Raising a lower bound a few operators at a time: two C–H σ bonds and one empty orbital of methylmagnesium chloride with its C–H4, C–H5 and C–H6 bonds stretched to 1.20 Å

Methylmagnesium chloride (CH₃ClMg, SMILES C[Mg]Cl), with its C–H4, C–H5 and C–H6 bonds stretched from 1.09 to 1.20 Å. We keep 4 electrons in 5 atom-centred combinations of RHF/6-31G orbitals, and freeze the other 34. They are 1 = sp(C→H4), 2 = s(H4), 3 = sp(C→H5), 4 = s(H5), 5 = p(Mg).

Let a_p and b_p remove an up and a down electron from orbital p, and E_pq = a_p†a_q + b_p†b_q. Then H = Σ h_pq E_pq + ½ Σ (pq|rs) (E_pq E_rs − δ_qr E_ps) is defined by these rounded integrals, with h_pq = h_qp and (pq|rs) = (qp|rs) = (rs|pq). Any others are set to zero. That can drop small repulsion integrals, apart from their mean field, which we add to h. With that and the rounding, this H is only a model of the active space. Energies are in millihartree.
h11 = −1800, h22 = −1427, h33 = −1800, h44 = −1427, h55 = −629, h12 = −337, h13 = −146, h14 = −45, h15 = 50, h23 = −45, h24 = −28, h25 = 51, h34 = −337, h35 = 50, h45 = 51
(11|11) = 751, (11|22) = 458, (11|33) = 622, (11|44) = 354, (11|55) = 188, (22|22) = 798, (22|33) = 354, (22|44) = 244, (22|55) = 162, (33|33) = 751, (33|44) = 458, (33|55) = 188, (44|44) = 798, (44|55) = 162, (55|55) = 266
(12|12) = 12, (13|13) = 66, (14|14) = 5, (23|23) = 5, (34|34) = 12
(11|12) = −5, (11|13) = 33, (11|14) = 17, (11|15) = −7, (11|23) = 6, (11|25) = −5, (11|34) = −23, (11|35) = −2, (11|45) = −4, (22|12) = 12, (22|13) = 24, (22|14) = 12, (22|15) = −8, (22|23) = −16, (22|24) = −2, (22|25) = −4, (22|34) = −7, (22|45) = −2, (33|12) = −23, (33|13) = 33, (33|14) = 6, (33|15) = −2, (33|23) = 17, (33|25) = −4, (33|34) = −5, (33|35) = −7, (33|45) = −5, (44|12) = −7, (44|13) = 24, (44|14) = −16, (44|23) = 12, (44|24) = −2, (44|25) = −2, (44|34) = 12, (44|35) = −8, (44|45) = −4, (55|13) = −5, (55|25) = 3, (55|45) = 3
(12|13) = 4, (12|23) = −2, (12|34) = 2, (13|14) = −4, (13|23) = −4, (13|34) = 4, (14|34) = −2

E₀ is the lowest energy of this finite-basis H for 4 electrons with total spin 0. ⟨H⟩ is linear in the moments γ_pq = ⟨E_pq⟩ and Γ(pq|rs) = ⟨E_pq E_rs⟩ − δ_qr γ_ps, the spin-free one- and two-electron reduced density matrices (RDMs). As H is real, we can take the state to be real, with γ_pq = γ_qp and Γ(pq|rs) = Γ(rs|pq) = Γ(qp|sr). Minimizing ⟨H⟩ over all values of the moments that meet a chosen set of necessary conditions is a semidefinite program, and gives a lower bound (the variational 2-RDM method, or bootstrap).

Our operators are the excitations E_pq, the triplet excitations M_pq = √6 b_p†a_q, the singlet pairs S_pq = b_q a_p + b_p a_q, the triplet pairs T_pq = √6 a_q a_p, the hole pairs S† and T†, and c_p = √2 a_p and c†. The square roots only clear fractions. Averaging a state over all directions of its spin leaves γ and Γ unchanged, so we always do so, for trial states too. Then γ and Γ determine the averages of our operators' products. Normal ordering gives
⟨E_pq†E_rs⟩ = δ_pr γ_qs + Γ(qp|rs)
⟨M_pq†M_rs⟩ = 3δ_pr γ_qs − Γ(qp|rs) − 2Γ(qs|rp)
⟨S_pq†S_rs⟩ = Γ(pr|qs) + Γ(ps|qr)
For holes, add 2δ_pq w_rs + 2δ_rs w_pq − δ_ps w_rq − δ_rq w_ps to each Γ(pq|rs), where w = δ − γ.

The N-representability conditions that we impose are:
- Sum rules, two for the number of electrons and one for the total spin: Σ γ_pp = 4, Σ_r Γ(pq|rr) = 3γ_pq and Σ_r Γ(pr|rq) = 0.
- Box bounds: 0 ≤ γ_pp ≤ 2, 0 ≤ Γ(pp|qq) ≤ 4, and any other γ is within ±1 and Γ within ±2.
- ⟨A†A⟩ ≥ 0 for each single operator A above.
- The square O†O has ⟨O†O⟩ ≥ 0 for every real combination O of the operators in a chosen basis, so that their moment matrix ⟨A†B⟩ is positive semidefinite. It has a block for each type of operator, and the constant 1 counts as type E. Complete blocks give the P (S, T), Q (S†, T†) and G (E, M) conditions.

This H is small enough to diagonalize, so we do that first. To make a trial state, we take the main kets of the exact lowest state, and optimize and round their amplitudes. This trial state, which we don't normalize, gives an upper bound. In its kets, pq creates the singlet pair a_p†b_q† + a_q†b_p†, and pp creates a_p†b_p†.
ψ = 100|12 34⟩ + 87|11 34⟩ + 87|12 33⟩ + 73|11 33⟩ + 71|12 44⟩ + 71|22 34⟩ + 68|11 44⟩ + 68|22 33⟩ + 47|22 44⟩ − 13|12 35⟩ − 13|15 34⟩ − 11|11 35⟩ − 11|11 45⟩ − 11|12 45⟩ − 11|15 33⟩ − 11|25 33⟩ − 11|25 34⟩ − 8|15 44⟩ − 8|22 35⟩ − 7|22 45⟩ − 7|25 44⟩ + 4|13 24⟩ − 3|11 22⟩ − 3|33 44⟩ − 2|11 24⟩ − 2|24 33⟩ + |12 55⟩ − |13 25⟩ − |13 45⟩ − |14 55⟩ − |23 55⟩ + |34 55⟩
Its energy is U ≈ −5165.831, and its correlation energy, counted from the determinant of its most occupied natural orbitals, is 36. The orbitals hold 1.07, 0.91, 1.07, 0.91 and 0.03 electrons, each rounded separately. By the gap we mean U minus the lower bound, and by a gain or loss a rise or fall of the lower bound. We also solve with complete blocks beforehand, and use that bound and E₀ to judge our progress and decide when to stop.

We start with the operators that act on a single orbital:
Complete blocks: c, c†
Block E: 1, E11, E22, E33, E44, E55
Block M: M11, M22, M33, M44, M55
Block S: S11, S22, S33, S44, S55
Block S†: S11†, S22†, S33†, S44†, S55†
The bound is then −6709.

At each step we look for single operators or small groups that would rule out the current minimizer, and shortlist them, mainly by cheap estimates that use ψ. We try each candidate by solving again, and keep the one that raises the bound most per operator. Those that we show or work through are picked afterwards: the winner, and a sample that favours large gains and violations. Choices are made before rounding, and ties or very near ties are broken arbitrarily. Gains, losses and computed bounds follow from the rounded gaps, so a very small gain or loss shows as zero. Moments, matrix entries, weights and other diagnostics are each rounded from unrounded values, so they can disagree in the last digits, or show as zero when small. Numbers are computed in floating point unless they are called proved. Proved bounds are rounded outwards, and the windows between them come from the printed numbers, as do percentages. By the minimizer we mean the optimal moments, taken near their analytic centre if they aren't unique.

The dual solution is a certificate: it writes ⟨H⟩ as the bound plus nonnegative terms, such as weighted squares. A term's slack is its value in ψ, so the slacks add up to the gap and show where the bound, or ψ, falls short. In a tight certificate, an operator's square can therefore have a large weight only if the operator nearly annihilates ψ. A certificate's split into squares isn't unique, so squares that we quote in different places can come from different splits.

Step 1. The gap is 1543. We try 52 candidates, and show 11.
(a) The minimizer has Γ(13|55) = 2 (−0.01 in ψ; coefficient −10 in ⟨H⟩, counting every term with this moment), γ33 = 0.99, γ55 = 0.03, Γ(13|31) = −0.97 and Γ(55|55) = 0. For O = E13 − E55,
⟨O†O⟩ = [γ33 + Γ(13|31)] + [γ55 + Γ(55|55)] − 2Γ(13|55) = 0.02 + 0.03 − 4.00 = −3.95, against 0.54 in ψ.
Adding E13 would constrain Γ(13|55), Γ(11|13) and Γ(13|33), whose box-bound terms have slack 117 + 36 + 36 = 189. It gains 195.
(b) The minimizer has Γ(34|44) = −2 (0.43 in ψ; coefficient 24 in ⟨H⟩), γ34 = 0.99, γ44 = 0.99, Γ(33|44) = 0.98, Γ(34|43) = −0.04 and Γ(44|44) = 0. For O = M43 − 0.9 M44,
⟨O†O⟩ = [3γ33 − 2Γ(33|44) − Γ(34|43)] + 0.81[3γ44 − 3Γ(44|44)] − 1.8[3γ34 − 3Γ(34|44)] = 1.05 + 2.41 − 16.15 = −12.69, against less than 0.1 in ψ.
Adding M43 would constrain Γ(34|44), Γ(11|34), Γ(13|41), Γ(22|34) and Γ(33|34), whose box-bound terms have slack 58 + 44 + 20 + 16 + 15 = 153. It gains 91.
Gains from other candidates: E14 and E34 → 332; E41 → 171; M14 → 123; M21 → 91; M31 and M41 → 266; M32 → 123; M41 → 123; S23 → 142; S34† → 107.
We keep E13, which moves an electron from sp(C→H5) to sp(C→H4).

Step 2. The gap is 1348. We try 51 candidates.
The off-diagonal moments that lower the minimizer's energy most, relative to ψ, are Γ(11|14) = −2 (0.00 in ψ; coefficient 34 in ⟨H⟩), Γ(23|33) = −2 (0.00 in ψ; coefficient 34 in ⟨H⟩) and Γ(14|44) = 2 (0.00 in ψ; coefficient −32 in ⟨H⟩).
As a check, we then solve for each operator not yet in block E, with these gains: E12 → 169; E14 → 193; E15 → 60; E21 → 136; E23 → 184; E24 → 16; E25 → 39; E31 → 1; E32 → 185; E34 → 169; E35 → 60; E41 → 184; E42 → 16; E43 → 135; E45 → 39; E51 → 61; E52 → 39; E53 → 61; E54 → 39.
And for each not yet in block M: M12 → 58; M13 → 7; M14 → 123; M15 → 28; M21 → 92; M23 → 124; M24 → 11; M25 → 27; M31 → 7; M32 → 123; M34 → 58; M35 → 28; M41 → 124; M42 → 11; M43 → 91; M45 → 27; M51 → 17; M52 → 23; M53 → 17; M54 → 23.
The best of these is also the best of our candidates. We keep E14, which moves an electron from s(H5) to sp(C→H4). The operator E14 − 0.9 E13 takes an electron from the antibonding combination of s(H5) and sp(C→H5), φ4 − 0.9φ3 (where φ_p is orbital p), which holds only 0.02 electrons. So its square averages to only 0.023 in ψ, against 0.44 for E14 alone. The new certificate has E14 in the square of E11 − 0.94 E44 + 0.29 E14 − 0.24 E13 − 1.09 + …, with weight 59, and its cross terms with E14 supply all of the coefficient −32 of Γ(14|44) in ⟨H⟩.

Step 3. The gap is 1155. We try 51 candidates, and show 12.
Terms with most slack, taking at most one from each block: the square of E11 + 0.9 E33 − 0.41 E22 − 1.5 + … with weight 99 has 107; 44(2 − Γ(22|23)) has 88.
(a) The minimizer has Γ(22|23) = 2 (0.00 in ψ; coefficient −32 in ⟨H⟩), Γ(23|33) = −2 (0.00 in ψ; coefficient 34 in ⟨H⟩), γ22 = 0.99, γ23 = −0.03, γ33 = 0.99, Γ(22|22) = 0.00, Γ(22|33) = 0.99, Γ(23|32) = 0.96 and Γ(33|33) = 0.01. For O = E22 − E32 − E33,
⟨O†O⟩ = [γ22 + Γ(22|22)] + [γ22 + Γ(23|32)] + [γ33 + Γ(33|33)] − 2Γ(22|23) − 2Γ(22|33) + 2[γ23 + Γ(23|33)] = 0.99 + 1.95 + 1.00 − 4.00 − 1.98 − 4.06 = −6.10, against 1.2 in ψ.
Adding E32 would constrain Γ(22|23), Γ(23|33), Γ(23|55), Γ(23|44) and Γ(13|23), whose box-bound terms have slack 88 + 44 + 24 + 24 + 16 = 196. It gains 186.
(b) The minimizer has Γ(12|13) = −2 (0.00 in ψ; coefficient 8 in ⟨H⟩) and Γ(13|23) = 2 (0.00 in ψ; coefficient −8 in ⟨H⟩). For A = E13, B = E21, C = E32 and D = E12,
⟨A†A⟩ = γ33 + Γ(13|31) = 0.11
⟨A†B⟩ = Γ(12|13) = −2, ⟨B†B⟩ = γ11 + Γ(12|21) = 0.86
⟨A†C⟩ = Γ(13|23) = 2, ⟨B†C⟩ = Γ(12|32) = 2, ⟨C†C⟩ = γ22 + Γ(23|32) = 1.96
⟨A†D⟩ = γ23 + Γ(12|31) = −2.03, ⟨B†D⟩ = Γ(12|12) = 0.00, ⟨C†D⟩ = Γ(12|23) = 1.01, ⟨D†D⟩ = γ22 + Γ(12|21) = 0.87
So O = A + 0.7B − 0.7C + 0.6D has ⟨O†O⟩ = −9.0, against 2.4 in ψ.
Adding E12, E21 and E32 would constrain Γ(22|23), Γ(12|22), Γ(12|33), Γ(23|33) and 8 more, whose box-bound terms have slack 88 + 58 + 44 + 44 + 134 = 368. They gain 473, and separately they gain 170, 136 and 186.
Gains from other candidates: E12 → 170; E42 → 16; E43 → 143; M21 → 92; M25 → 27; M43 → 76; S23 → 141; S35 → 28; S24† → 16; S34† → 107.
We keep E32, which moves an electron from s(H4) to sp(C→H5). The new certificate has E32 in the square of E33 − 0.94 E22 + 0.29 E32 − 1.09 + …, with weight 59, and its cross terms with E32 supply all of the coefficient −32 of Γ(22|23) in ⟨H⟩.

Step 4. The gap is 969. We try 52 candidates, and show 10.
Slack in each block or other part of the certificate, leaving out any that rounds to zero: box bounds 631, single operators 3, E 185, M 19, S 92, c 25, c† 14.
(a) The minimizer has Γ(34|44) = −2 (0.43 in ψ; coefficient 24 in ⟨H⟩), Γ(33|34) = 2 (0.53 in ψ; coefficient −10 in ⟨H⟩), γ33 = 0.99, γ34 = 0.99, γ44 = 0.99, Γ(33|33) = 0.07, Γ(33|44) = 1.01, Γ(34|43) = −0.17 and Γ(44|44) = 0.00. For O = E34 − 0.9 E33 + 0.7 E44,
⟨O†O⟩ = [γ44 + Γ(34|43)] + 0.81[γ33 + Γ(33|33)] + 0.49[γ44 + Γ(44|44)] − 1.8[γ34 + Γ(33|34)] + 1.4Γ(34|44) − 1.26Γ(33|44) = 0.82 + 0.86 + 0.49 − 5.38 − 2.80 − 1.27 = −7.28, against 0.53 in ψ.
Adding E34 would constrain Γ(34|44), Γ(11|34), Γ(13|43), Γ(22|34) and Γ(33|34), whose box-bound terms have slack 58 + 44 + 16 + 16 + 15 = 149. It gains 170.
(b) For O = M43 − 0.9 M44,
⟨O†O⟩ = [3γ33 − 2Γ(33|44) − Γ(34|43)] + 0.81[3γ44 − 3Γ(44|44)] − 1.8[3γ34 − 3Γ(34|44)] = 1.12 + 2.41 − 16.15 = −12.62, against less than 0.1 in ψ.
Adding M43 would constrain Γ(34|44), Γ(11|34), Γ(22|34) and Γ(33|34), whose box-bound terms have slack 58 + 44 + 16 + 15 = 133. It gains 75.
(c) The minimizer has Γ(12|22) = −2 (0.43 in ψ; coefficient 24 in ⟨H⟩), γ11 = 0.98, γ12 = 0.99, γ22 = 0.99, Γ(11|22) = 0.99, Γ(12|21) = −0.18 and Γ(22|22) = 0.00. For O = S22† + 0.9 S12†,
⟨O†O⟩ = [4 − 4γ22 + 2Γ(22|22)] + 0.81[2 − γ11 − γ22 + Γ(11|22) + Γ(12|21)] + 1.8[2Γ(12|22) − 2γ12] = 0.04 + 0.68 − 10.76 = −10.04, against less than 0.1 in ψ.
Adding S12† would constrain Γ(12|22) and Γ(11|12), whose box-bound terms have slack 58 + 15 = 73. It gains 91.
Gains from other candidates: E21, E34 and E43 → 430; E43 → 143; M21 → 91; M24 → 11; M54 → 23; S34 → 82; S35† → 24.
We keep E34, which moves an electron from s(H5) to sp(C→H5).

In tables, O combines the new operators, and perhaps some already in the basis, so that its square has a negative average at the minimizer.

Step 5. The gap is 799. We try 52 candidates, and show 10.
Terms with most slack: the square of E33 + 0.89 E11 − 0.2 E22 − 1.72 + … with weight 118 has 95; the square of S44 + 0.65 S33 + 0.59 S11 + 0.5 S22 + … with weight 23 has 67.
Off the diagonal, the energy is lowered most by Γ(12|22) = −2 (0.43 in ψ; coefficient 24 in ⟨H⟩), Γ(12|33) = 2 (1.03 in ψ; coefficient −46 in ⟨H⟩) and Γ(15|22) = 2 (−0.07 in ψ; coefficient −16 in ⟨H⟩).
The minimizer has Γ(12|43) = −2 (0.97 in ψ; coefficient 4 in ⟨H⟩) and Γ(11|12) = 2 (0.53 in ψ; coefficient −10 in ⟨H⟩). For A = E12, B = E11 and C = E34,
⟨A†A⟩ = γ22 + Γ(12|21) = 0.97
⟨A†B⟩ = γ12 + Γ(11|12) = 2.99, ⟨B†B⟩ = γ11 + Γ(11|11) = 1.05
⟨A†C⟩ = Γ(12|43) = −2, ⟨B†C⟩ = Γ(11|34) = 1.02, ⟨C†C⟩ = γ44 + Γ(34|43) = 1.02
So O = A − 0.9B + 0.7C has ⟨O†O⟩ = −7.1, against 0.86 in ψ.
Adding E12 would constrain Γ(12|22), Γ(12|33), Γ(12|31), Γ(12|44) and 4 more, whose box-bound terms have slack 58 + 44 + 16 + 16 + 43 = 177. It gains 193.
Other candidates:
add | O | ⟨O†O⟩ | in ψ | gain
E12, E21, E43 | E13 + 0.9 E43 + 0.7 E12 + 0.7 E21 | −12 | 6.1 | 404
M12, M21, M41 | M21 − M22 − 0.6 M41 + 0.5 M12 | −28 | 1.0 | 226
M21 | M21 − 0.9 M22 | −13 | <0.1 | 93
M24 | M24 − 0.8 M55 + 0.6 M22 | −13 | 2.3 | 11
M51 | M55 − 0.8 M51 | −6.9 | 2.7 | 18
M53 | M55 − 0.8 M53 | −6.9 | 2.7 | 18
S12 | S22 + 0.9 S12 | −6.4 | 3.1 | 66
S12† | S22† + 0.9 S12† | −10 | <0.1 | 90
S34† | S11† − 0.9 S34† | −6.2 | 1.6 | 49
We keep E12, which moves an electron from s(H4) to sp(C→H4). The operator E12 − 0.9 E11 takes an electron from the antibonding combination of s(H4) and sp(C→H4), φ2 − 0.9φ1, which holds only 0.02 electrons. So its square averages to only 0.069 in ψ, against 1.5 for E12 alone. The new certificate has E12 in the square of E33 − 0.56 E12 − 0.52 E22 + 0.22 E11 + …, with weight 41, and its cross terms with E12 supply all of the coefficient 24 of Γ(12|22) in ⟨H⟩.

Step 6. The gap is 606. We try 52 candidates, and show 11.
Slack by part: box bounds 305, single operators 2, E 145, S 117, c 23, c† 14.
(a) The minimizer has Γ(12|13) = −2 (0.00 in ψ; coefficient 8 in ⟨H⟩), Γ(12|32) = 2 (0.00 in ψ; coefficient −4 in ⟨H⟩), γ11 = 0.99, γ22 = 0.99, γ33 = 1.01, Γ(12|21) = 0.48, Γ(13|23) = 0.34, Γ(13|31) = −0.90 and Γ(23|32) = 0.24. For O = E13 + E21 − 0.7 E32,
⟨O†O⟩ = [γ33 + Γ(13|31)] + [γ11 + Γ(12|21)] + 0.49[γ22 + Γ(23|32)] + 2Γ(12|13) − 1.4Γ(13|23) − 1.4Γ(12|32) = 0.11 + 1.47 + 0.60 − 4.00 − 0.48 − 2.80 = −5.10, against 2.4 in ψ.
Adding E21 would constrain Γ(12|13), Γ(12|34) and Γ(12|32), whose box-bound terms have slack 16 + 12 + 8 = 36. It gains 110.
(b) The minimizer has Γ(13|32) = 2 (−0.51 in ψ; coefficient −8 in ⟨H⟩) and γ12 = 0.99. For O = E31 − 0.8 E32,
⟨O†O⟩ = [γ11 + Γ(13|31)] + 0.64[γ22 + Γ(23|32)] − 1.6[γ12 + Γ(13|32)] = 0.09 + 0.79 − 4.78 = −3.90, against 0.05 in ψ.
Adding E31 would constrain Γ(13|32), Γ(12|13), Γ(13|14) and Γ(13|34), whose box-bound terms have slack 20 + 16 + 16 + 16 = 68. It gains 73.
(c) The minimizer has Γ(25|55) = −2 (0.00 in ψ; coefficient 6 in ⟨H⟩), γ25 = −0.14, γ55 = 0.04, Γ(22|55) = 0.05, Γ(25|52) = 0.00 and Γ(55|55) = 0. For O = M55 − 0.8 M52,
⟨O†O⟩ = [3γ55 − 3Γ(55|55)] + 0.64[3γ22 − 2Γ(22|55) − Γ(25|52)] − 1.6[3γ25 − 3Γ(25|55)] = 0.12 + 1.84 − 8.93 = −6.97, against 2.4 in ψ.
Adding M52 would constrain Γ(25|55), Γ(25|44) and Γ(11|25), whose box-bound terms have slack 28 + 8 + 4 = 40. It gains 23.
Gains from other candidates: E15 → 60; E35 → 60; M12 → 73; M15 → 27; M35 → 27; S15 → 27; S25 and S45 → 56; S34 → 72.
We keep E21, which moves an electron from sp(C→H4) to s(H4). The operator E21 − 1.1 E22 takes an electron from the antibonding combination of sp(C→H4) and s(H4), φ1 − 1.1φ2, which holds only 0.02 electrons. So its square averages to only 0.079 in ψ, against 1.7 for E21 alone. The new certificate has E21 in the square of E21 − 0.94 E22 + 0.46 E11 − 0.87 + …, with weight 94, and its cross terms with E21 supply −343 of the coefficient −674 of γ12 in ⟨H⟩.

Step 7. The gap is 496. We try 51 candidates, and show 9.
Terms with most slack: the square of E11 + 0.64 E33 + 0.41 E13 − 1.56 + … with weight 125 has 61; the square of S44 + 0.45 S33 + 0.16 S11 + 0.03 S22 + … with weight 38 has 57; 14(2 + Γ(25|55)) has 28.
(a) The minimizer has Γ(35|55) = −2 (0.00 in ψ; coefficient 0 in ⟨H⟩), γ55 = 0.06, Γ(33|55) = 0.06, Γ(35|53) = −0.03 and Γ(55|55) = 0. For O = M35 − M55,
⟨O†O⟩ = [3γ55 − 2Γ(33|55) − Γ(35|53)] + [3γ55 − 3Γ(55|55)] + 6Γ(35|55) = 0.09 + 0.18 − 12.00 = −11.73, against 0.1 in ψ.
Adding M35 would constrain Γ(35|44), Γ(33|35), Γ(35|55) and Γ(22|35), whose box-bound terms have slack 25 + 21 + 8 + 8 = 62. It gains 27.
(b) For O = E35 + E55,
⟨O†O⟩ = [γ55 + Γ(35|53)] + [γ55 + Γ(55|55)] + 2Γ(35|55) = 0.03 + 0.06 − 4.00 = −3.91, against 0.07 in ψ.
Adding E35 would constrain Γ(35|44), Γ(33|35), Γ(35|55) and Γ(22|35), whose box-bound terms have slack 25 + 21 + 8 + 8 = 62. It gains 60.
(c) The minimizer has Γ(13|34) = −2 (0.00 in ψ; coefficient 8 in ⟨H⟩), Γ(14|34) = 2 (0.00 in ψ; coefficient −4 in ⟨H⟩), γ33 = 1.00, γ34 = 0.99, γ44 = 0.99, Γ(13|31) = −0.93, Γ(13|41) = −0.76, Γ(14|41) = −0.09 and Γ(34|43) = 0.93. For O = E13 + 0.9 E43 − 0.7 E14,
⟨O†O⟩ = [γ33 + Γ(13|31)] + 0.81[γ33 + Γ(34|43)] + 0.49[γ44 + Γ(14|41)] + 1.8Γ(13|34) − 1.4[γ34 + Γ(13|41)] − 1.26Γ(14|34) = 0.07 + 1.56 + 0.44 − 3.60 − 0.32 − 2.52 = −4.37, against 1.4 in ψ.
Adding E43 would constrain Γ(13|34) and Γ(14|34), whose box-bound terms have slack 16 + 8 = 24. It gains 101.
Gains from other candidates: E15 → 60; M15 → 28; M31 → 16; S12 → 9; S15 → 27; S35† → 24.
We keep E43, which moves an electron from sp(C→H5) to s(H5). The operator E43 − 1.1 E44 takes an electron from the antibonding combination of sp(C→H5) and s(H5), φ3 − 1.1φ4, which holds only 0.02 electrons. So its square averages to only 0.079 in ψ, against 1.7 for E43 alone. The new certificate has E43 in the square of E43 − 0.97 E44 + 0.55 E33 − 0.9 + …, with weight 78, and its cross terms with E43 supply −293 of the coefficient −674 of γ34 in ⟨H⟩.

Step 8. The gap is 395. We try 50 candidates, and show 15.
(a) The minimizer has Γ(13|32) = 2 (−0.51 in ψ; coefficient −8 in ⟨H⟩), γ11 = 0.98, γ12 = 0.95, γ22 = 0.98, Γ(13|31) = −0.98 and Γ(23|32) = −0.06. For O = E31 − 0.9 E32,
⟨O†O⟩ = [γ11 + Γ(13|31)] + 0.81[γ22 + Γ(23|32)] − 1.8[γ12 + Γ(13|32)] = 0.00 + 0.75 − 5.31 = −4.56, against 0.03 in ψ.
Adding E31 would constrain Γ(13|32) and Γ(13|14), whose box-bound terms have slack 20 + 16 = 36. It gains 62.
(b) The minimizer has Γ(15|55) = −2 (0.00 in ψ; coefficient 0 in ⟨H⟩), γ55 = 0.05, Γ(11|55) = 0.04, Γ(15|51) = 0.03 and Γ(55|55) = 0. For O = M15 − M55,
⟨O†O⟩ = [3γ55 − 2Γ(11|55) − Γ(15|51)] + [3γ55 − 3Γ(55|55)] + 6Γ(15|55) = 0.04 + 0.15 − 12.00 = −11.81, against 0.1 in ψ.
Adding M15 would constrain Γ(15|22), Γ(11|15), Γ(15|55) and Γ(15|44), whose box-bound terms have slack 25 + 21 + 8 + 8 = 62. It gains 28.
(c) The minimizer has Γ(35|55) = −2 (0.00 in ψ; coefficient 0 in ⟨H⟩), Γ(33|55) = 0.04 and Γ(35|53) = 0.00. For O = M35 − M55,
⟨O†O⟩ = [3γ55 − 2Γ(33|55) − Γ(35|53)] + [3γ55 − 3Γ(55|55)] + 6Γ(35|55) = 0.07 + 0.15 − 12.00 = −11.78, against 0.1 in ψ.
Adding M35 would constrain Γ(35|44), Γ(33|35), Γ(35|55) and Γ(22|35), whose box-bound terms have slack 25 + 21 + 8 + 8 = 62. It gains 28.
Gains from other candidates: E15 and E25 → 107; E35 → 60; E51 → 60; E53 → 60; M25 → 27; M31 → 24; M53 → 19; S13 → 28; S35 → 27; S25† → 12; S35† → 23; T13† and T23† → 19.
We keep E31, which moves an electron from sp(C→H4) to sp(C→H5). The new certificate has E31 in the square of E31 + 0.92 E13 + 0.6 E11 − 2.04 + …, with weight 37.

Step 9. The gap is 333. We try 51 candidates, and show 8.
Slack by part: box bounds 209, single operators 4, E 112, S 3, c 1, c† 4.
Terms with most slack: the square of E11 + E33 + 0.31 E13 − 1.76 + … with weight 82 has 41; 14(2 + Γ(25|55)) has 28; 14(2 + Γ(45|55)) has 28.
(a) The minimizer has Γ(15|55) = −2 (0.00 in ψ; coefficient 0 in ⟨H⟩), γ55 = 0.05, Γ(11|55) = 0.04, Γ(15|51) = 0.01 and Γ(55|55) = 0. For O = M15 − M55,
⟨O†O⟩ = [3γ55 − 2Γ(11|55) − Γ(15|51)] + [3γ55 − 3Γ(55|55)] + 6Γ(15|55) = 0.06 + 0.15 − 12.00 = −11.79, against 0.1 in ψ.
Adding M15 would constrain Γ(15|22), Γ(11|15), Γ(15|55) and Γ(15|44), whose box-bound terms have slack 25 + 21 + 8 + 8 = 62. It gains 28.
(b) For O = S15 + S55,
⟨O†O⟩ = [Γ(11|55) + Γ(15|51)] + 2Γ(55|55) + 4Γ(15|55) = 0.05 + 0.00 − 8.00 = −7.95, against 0.03 in ψ.
Adding S15 would constrain Γ(11|15) and Γ(15|55), whose box-bound terms have slack 21 + 8 = 29. It gains 26.
(c) For O = E15 + E55,
⟨O†O⟩ = [γ55 + Γ(15|51)] + [γ55 + Γ(55|55)] + 2Γ(15|55) = 0.06 + 0.05 − 4.00 = −3.89, against 0.07 in ψ.
Adding E15 would constrain Γ(15|22), Γ(11|15), Γ(15|55) and Γ(15|44), whose box-bound terms have slack 25 + 21 + 8 + 8 = 62. It gains 60.
Gains from other candidates: E15, E35 and E53 → 149; E53 → 59; M35 → 28; M45 → 27; S13† → 23.
We keep E15, which moves an electron from p(Mg) to sp(C→H4). Since E15 takes an electron from the nearly empty p(Mg), it nearly annihilates ψ, and its square averages to only 0.034 there. The new certificate has E15 in the square of E22 + 0.87 E11 − 0.77 E15 − 2.23 + …, with weight 10, and its cross terms with E15 supply all of the coefficient −16 of Γ(15|22) in ⟨H⟩.

Step 10. The gap is 272.9. We try 50 candidates, and show 8.
(a) The minimizer has Γ(25|55) = −2 (0.00 in ψ; coefficient 6 in ⟨H⟩), γ22 = 0.92, γ25 = −0.15, γ55 = 0.05, Γ(25|52) = −0.03 and Γ(55|55) = 0. For O = E55 + 0.8 E52,
⟨O†O⟩ = [γ55 + Γ(55|55)] + 0.64[γ22 + Γ(25|52)] + 1.6[γ25 + Γ(25|55)] = 0.05 + 0.57 − 3.44 = −2.82, against 0.42 in ψ.
Adding E52 would constrain Γ(25|55), Γ(25|44) and Γ(11|25), whose box-bound terms have slack 28 + 8 + 4 = 40. It gains 38.1.
(b) The minimizer has Γ(35|55) = −2 (0.00 in ψ; coefficient 0 in ⟨H⟩) and Γ(35|53) = −0.02. For O = E35 + E55,
⟨O†O⟩ = [γ55 + Γ(35|53)] + [γ55 + Γ(55|55)] + 2Γ(35|55) = 0.03 + 0.05 − 4.00 = −3.92, against 0.07 in ψ.
Adding E35 would constrain Γ(35|44), Γ(33|35), Γ(35|55) and Γ(22|35), whose box-bound terms have slack 25 + 21 + 8 + 8 = 62. It gains 85.4.
(c) The minimizer has Γ(33|55) = 0.04. For O = M35 − M55,
⟨O†O⟩ = [3γ55 − 2Γ(33|55) − Γ(35|53)] + [3γ55 − 3Γ(55|55)] + 6Γ(35|55) = 0.09 + 0.15 − 12.00 = −11.76, against 0.1 in ψ.
Adding M35 would constrain Γ(35|44), Γ(33|35), Γ(35|55) and Γ(22|35), whose box-bound terms have slack 25 + 21 + 8 + 8 = 62. It gains 28.5.
Gains from other candidates: M13 → 19.8; M43 → 22.7; M45 → 27.6; S35 → 27.2; S35† → 24.0.
We keep E35, which moves an electron from p(Mg) to sp(C→H5). Since E35 takes an electron from the nearly empty p(Mg), it nearly annihilates ψ, and its square averages to only 0.034 there. The new certificate has E35 in the square of E35 − 0.75 E15 − 0.48 E44 + 1.05 + …, with weight 17, and its cross terms with E35 supply all of the coefficient −16 of Γ(35|44) in ⟨H⟩.

Step 11. The gap is 187.5. We try 50 candidates.
Slack by part: box bounds 88, single operators 1, E 88, S 3, c 2, c† 6.
Off the diagonal, the energy is lowered most by Γ(13|31) = −0.98 (−0.58 in ψ; coefficient 66 in ⟨H⟩), γ13 = 0.08 (0.00 in ψ; coefficient −292 in ⟨H⟩) and Γ(11|25) = 2 (−0.07 in ψ; coefficient −10 in ⟨H⟩).
As a check, we then solve for each operator not yet in block E, with these gains: E23 → 21.4; E24 → 9.4; E25 → 39.4; E41 → 21.4; E42 → 9.4; E45 → 39.4; E51 → 3.3; E52 → 38.0; E53 → 3.3; E54 → 38.0.
And for each not yet in block M: M12 → 9.5; M13 → 0.0; M14 → 0.7; M15 → 0.8; M21 → 14.4; M23 → 0.4; M24 → 6.6; M25 → 32.2; M31 → 0.0; M32 → 0.7; M34 → 9.5; M35 → 0.8; M41 → 0.4; M42 → 6.6; M43 → 14.4; M45 → 32.2; M51 → 0.0; M52 → 23.2; M53 → 0.0; M54 → 23.2.
And for each not yet in block S: S12 → 11.5; S13 → 2.2; S14 → 0.3; S15 → 0.7; S23 → 0.3; S24 → 11.4; S25 → 28.3; S34 → 11.5; S35 → 0.7; S45 → 28.3.
The best of these is also the best of our candidates. We keep E25, which moves an electron from p(Mg) to s(H4).

Step 12. The gap is 148.1. We try 51 candidates, and show 14.
Terms with most slack: the square of E31 + E13 + 0.99 E11 − 2.6 + … with weight 29 has 30; 14(2 + Γ(45|55)) has 28; 4.0(2 + Γ(25|54)) has 8.
(a) The minimizer has Γ(45|55) = −2 (0.00 in ψ; coefficient 6 in ⟨H⟩), γ55 = 0.06, Γ(44|55) = 0.04, Γ(45|54) = −0.04 and Γ(55|55) = 0. For O = M45 − M55,
⟨O†O⟩ = [3γ55 − 2Γ(44|55) − Γ(45|54)] + [3γ55 − 3Γ(55|55)] + 6Γ(45|55) = 0.14 + 0.18 − 12.00 = −11.68, against 0.2 in ψ.
Adding M45 gains 32.3.
(b) The minimizer has Γ(25|54) = −2 (0.01 in ψ; coefficient 0 in ⟨H⟩) and Γ(25|52) = −0.02. For O = E25 + E45,
⟨O†O⟩ = [γ55 + Γ(25|52)] + [γ55 + Γ(45|54)] + 2Γ(25|54) = 0.04 + 0.02 − 4.00 = −3.94, against 0.09 in ψ.
Adding E45 gains 47.7.
(c) The minimizer has γ22 = 0.92, Γ(22|44) = 0.84, Γ(24|42) = −0.78 and Γ(24|55) = −1.06. For O = M55 − 0.8 M42,
⟨O†O⟩ = [3γ55 − 3Γ(55|55)] + 0.64[3γ22 − 2Γ(22|44) − Γ(24|42)] + 1.6[Γ(24|55) + 2Γ(25|54)] = 0.18 + 1.19 − 8.10 = −6.73, against 1.1 in ψ.
Adding M42 gains 6.6.
Gains from other candidates: E42 → 9.7; E54 → 38.3; M32 → 1.3; M34 → 9.4; M42, M45 and M54 → 40.0; M43 → 14.5; S12 → 11.2; S15 → 1.0; S24 → 11.5; S24† → 11.9; S34† → 11.2.
We keep E45, which moves an electron from p(Mg) to s(H5).

If a square averages to −v at the minimizer, forcing it up to zero should raise the bound by about kv²/2, where k is its stiffness. A new operator often gains more than that, since it allows other squares too. One extra solve gives the stiffness of every square: 1/k = gᵀ(∇²Φ)⁻¹g, where g is the gradient of that average with respect to the independent moments, and Φ = −μ Σ log det is the interior-point solver's barrier, summed over the blocks and scalar inequalities, at the central path's point with μ = gap/200. These estimates can be a poor guide, so we leave them out at steps where box bounds account for much of the gap.

Step 13. The gap is 100.4. We try 52 candidates, and show 8.
Off the diagonal, the energy is lowered most by Γ(13|31) = −0.98 (−0.58 in ψ; coefficient 66 in ⟨H⟩), γ13 = 0.08 (0.00 in ψ; coefficient −292 in ⟨H⟩), Γ(11|14) = −0.40 (0.00 in ψ; coefficient 34 in ⟨H⟩) and Γ(23|33) = −0.40 (0.00 in ψ; coefficient 34 in ⟨H⟩).
add | lowest eigenvector of the enlarged matrix | eigenvalue −v | eigenvector's square in ψ | k | kv²/2 | gain
E23 | 0.6 E13 + 0.6 E23 + 0.3 E33 − 0.2 E34 + … | −1.0 | 0.02 | 18 | 9.0 | 20.6
E41 | 0.6 E31 + 0.6 E41 + 0.3 E11 − 0.2 E12 + … | −1.0 | 0.02 | 18 | 9.0 | 20.6
M14 | 0.6 M11 − 0.6 M14 − 0.4 M33 − 0.3 M44 + … | −0.39 | 0.54 | 18 | 1.4 | 1.2
M15 | 0.7 M15 + 0.4 M11 + 0.3 M22 − 0.3 M44 + … | −0.41 | 0.033 | 6.5 | 0.5 | 0.6
M41 | 0.6 M11 − 0.4 M33 − 0.4 M41 + 0.4 M22 + … | −0.25 | 0.41 | 26 | 0.8 | 0.7
S24 | 0.7 S24 − 0.4 S11 − 0.4 S33 − 0.3 S22 + … | −2.0 | 1.0 | 2.6 | 5.2 | 3.4
S24† | 0.7 S24† − 0.4 S11† − 0.4 S33† − 0.3 S22† + … | −2.1 | 1.0 | 2.7 | 6.0 | 3.9
T23†, T24† | 0.8 T23† + 0.6 T24† | −0.46 | 0.086 | 38 | 4.0 | 4.7
We keep E23, which moves an electron from sp(C→H5) to s(H4). The operator E23 + 1.1 E13 puts an electron into the bonding combination of s(H4) and sp(C→H4), φ2 + 1.1φ1, which already holds 1.96 electrons. So its square averages to only 0.049 in ψ, against 0.59 for E23 alone. The new certificate has E23 in the square of E13 + 0.68 E23 + 0.39 E33 − 0.97 + …, with weight 46, and its cross terms with E23 supply 24 of the coefficient 34 of Γ(23|33) in ⟨H⟩.

Step 14. The gap is 79.8. We try 45 candidates, and show 7.
Slack by part: E 68, S 1, S† 3, c 2, c† 6.
Terms with most slack: the square of E11 + 0.85 E33 − 0.5 E22 − 0.88 + … with weight 130 has 22; the square of c1† + 0.97 c3† + 0.89 c4† + 0.85 c2† + … with weight 56 has 6.
add | eigenvector | −v | in ψ | k | kv²/2 | gain
E41 | 0.6 E41 + 0.5 E31 + 0.3 E11 + 0.3 E45 + … | −0.86 | 0.053 | 17 | 6.3 | 10.4
E42 | 0.6 E45 + 0.6 E42 − 0.3 E12 + 0.3 E55 + … | −0.27 | 0.10 | 5.0 | 0.2 | 1.6
M12 | 0.9 M12 − 0.4 M11 + 0.3 M55 + 0.1 M22 + … | −0.17 | 0.048 | 200 | 2.9 | 9.6
S34 | 0.5 S44 − 0.5 S34 + 0.5 S33 + 0.4 S11 + … | −0.70 | 0.41 | 1.2 | 0.3 | 13.9
S35 | 0.6 S35 + 0.6 S55 − 0.4 S44 − 0.3 S11 + … | −0.052 | 0.28 | 48 | 0.1 | 0.4
S12† | 0.6 S11† + 0.5 S22† + 0.5 S12† + 0.3 S33† + … | −0.56 | 0.35 | 1.2 | 0.2 | 17.0
S24† | 0.7 S11† − 0.6 S24† + 0.3 S44† + 0.2 S22† + … | −0.86 | 0.86 | 1.3 | 0.5 | 1.4
We keep S12†, which puts a singlet pair into sp(C→H4) and s(H4). To see why S22† and S12† go together, note that S22†|11 34⟩ = −S12†|12 34⟩. These kets have amplitudes 87 and 100 in ψ, so they cancel in S22† + 0.87 S12†. Its square averages to 0.023 in ψ, against 1.0 for S22† alone. The new certificate has S12† in the square of S12† + 0.77 S22† + 0.7 S11† + 0.13 S33†, with weight 36, and its cross terms with S12† supply −211 of the coefficient −674 of γ12 in ⟨H⟩.

Step 15. The gap is 62.8. We try 52 candidates.
Off the diagonal, the energy is lowered most by Γ(11|14) = −0.31 (0.00 in ψ; coefficient 34 in ⟨H⟩), Γ(13|31) = −0.71 (−0.58 in ψ; coefficient 66 in ⟨H⟩), γ13 = 0.026 (−0.002 in ψ; coefficient −292 in ⟨H⟩) and γ15 = −0.21 (−0.13 in ψ; coefficient 100 in ⟨H⟩).
As a check, we then solve for each operator not yet in block M, with these gains: M12 → 2.7; M13 → 0.0; M14 → 3.0; M15 → 1.3; M21 → 3.3; M23 → 0.1; M24 → 0.0; M25 → 0.8; M31 → 0.0; M32 → 0.0; M34 → 8.8; M35 → 0.4; M41 → 1.2; M42 → 0.0; M43 → 8.1; M45 → 0.2; M51 → 0.0; M52 → 0.0; M53 → 0.2; M54 → 0.0.
And for each not yet in block S: S12 → 10.2; S13 → 0.7; S14 → 0.1; S15 → 1.4; S23 → 0.0; S24 → 0.3; S25 → 0.7; S34 → 16.1; S35 → 0.4; S45 → 0.5.
And for each not yet in block S†: S13† → 0.4; S14† → 0.5; S15† → 0.1; S23† → 0.2; S24† → 0.7; S25† → 0.1; S34† → 16.6; S35† → 0.0; S45† → 0.0.
The best of these is also the best of our candidates. We keep S34†, which puts a singlet pair into sp(C→H5) and s(H5). Note that S44†|12 33⟩ = −S34†|12 34⟩. These kets have amplitudes 87 and 100 in ψ, so they cancel in S44† + 0.87 S34†. Its square averages to 0.023 in ψ, against 1.0 for S44† alone. The new certificate has S34† in the square of S34† + 0.74 S33† + 0.65 S44† + …, with weight 47, and its cross terms with S34† supply −263 of the coefficient −674 of γ34 in ⟨H⟩.

Steps 16 to 26, showing only what we keep:
step | gap | add | O | ⟨O†O⟩ | in ψ | gain
16 | 46.2 | E41 | E31 + 0.8 E41 | −0.62 | 0.042 | 16.1
17 | 30.1 | S12 | S12 − 0.8 S22 − 0.6 S11 | −0.19 | 0.016 | 5.6
18 | 24.45 | S34 | S34 − 0.8 S44 − 0.6 S33 | −0.20 | 0.016 | 6.58
19 | 17.87 | E51 | E31 + 0.7 E41 − 0.7 E55 − 0.3 E51 | −0.10 | 0.064 | 3.35
20 | 14.52 | E53 | E13 − 0.8 E55 + 0.7 E23 − 0.3 E53 | −0.054 | 0.064 | 1.72
21 | 12.80 | M12, M43 | M12 − 0.9 M43 + 0.7 M44 − 0.6 M11 | −0.40 | 0.049 | 2.59
22 | 10.21 | E24 | E23 + 0.8 E13 − 0.8 E24 | −0.43 | 0.15 | 0.72
23 | 9.49 | E42 | E31 + E42 + 0.7 E35 + 0.6 E43 − 0.6 E44 | −0.21 | 0.090 | 2.99
24 | 6.50 | M21 | M21 + M43 − 0.8 M22 − 0.8 M44 | −0.18 | 0.024 | 1.64
25 | 4.86 | M34 | M33 − 0.8 M34 + 0.5 M43 + 0.3 M55 | −0.013 | 0.0093 | 0.51
26 | 4.35 | S14, S24 | S55 − 0.6 S14 + 0.6 S24 | −0.083 | 0.010 | 0.71

With 28 operators added, the bound is −5169.47 and the gap is 3.64. We stop here to keep the program small.

To judge what completing one block would gain, we can add up kv²/2 over the negative eigenvectors that it would have at the last minimizer:
block | lowest eigenvalue | Σ kv²/2 | gain
E | −0.031 | 0.13 | 0.37
M | −0.068 | 0.45 | 1.31
S | −0.056 | 0.31 | 0.65
S† | −0.020 | 0.17 | 0.36
T | −0.038 | 0.12 | 0.85
T† | −0.0020 | <0.01 | 0.00
Completing every block, which gives all of P, Q and G, would leave a gap of 1.493. Adding the T1 and T2 conditions as well, ⟨O†O + OO†⟩ ≥ 0 for every cubic O, would leave 0.548.

Call an orbital full if it holds over 1.5 electrons in ψ, empty if under 0.5, and otherwise half-full. This is what the bound loses when a whole class of operators is taken out of the basis, leaving aside the constant and any linear operators:
block | takes electrons from | puts them into | operators | loss
E | half-full | half-full | 16 | 841
E | empty | half-full | 4 | 89.8
E | half-full | empty | 2 | 8.34
E | empty | empty | 1 | 0.00
M | half-full | half-full | 8 | 5.41
M | empty | empty | 1 | 0.00
S | half-full, half-full | – | 8 | 2.23
S | empty, empty | – | 1 | 0.29
S† | – | half-full, half-full | 6 | 0.96
S† | – | empty, empty | 1 | 0.01

The sum-of-squares certificate for the conditions that we chose, rounded to rational numbers and verified in exact arithmetic, proves E₀ ≥ −5169.47. These are some of its main squares:
weight | operator | slack
205 | E22 + 0.48 E12 − 0.37 E21 − 0.39 + … | 0.49
196 | E11 − 0.4 E12 + 0.35 E21 − 1.03 + … | 0.40
162 | E33 − 0.46 E34 + 0.41 E43 − 0.91 + … | 0.38
153 | E44 + 0.49 E34 − 0.34 E43 − 1.13 + … | 0.34
35 | M12 − 0.85 M11 − 0.67 M21 + 0.45 M22 + … | 0.29
28 | M34 − 0.87 M33 − 0.77 M43 + 0.52 M44 + … | 0.26

With the trial state, we have proved −5169.47 ≤ E₀ ≤ −5165.83, a window of 3.64, or 10% of ψ's correlation energy. Our earlier diagonalization gave E₀ ≈ −5166.38, so the lower bound is off by 3.09 and the upper by 0.55.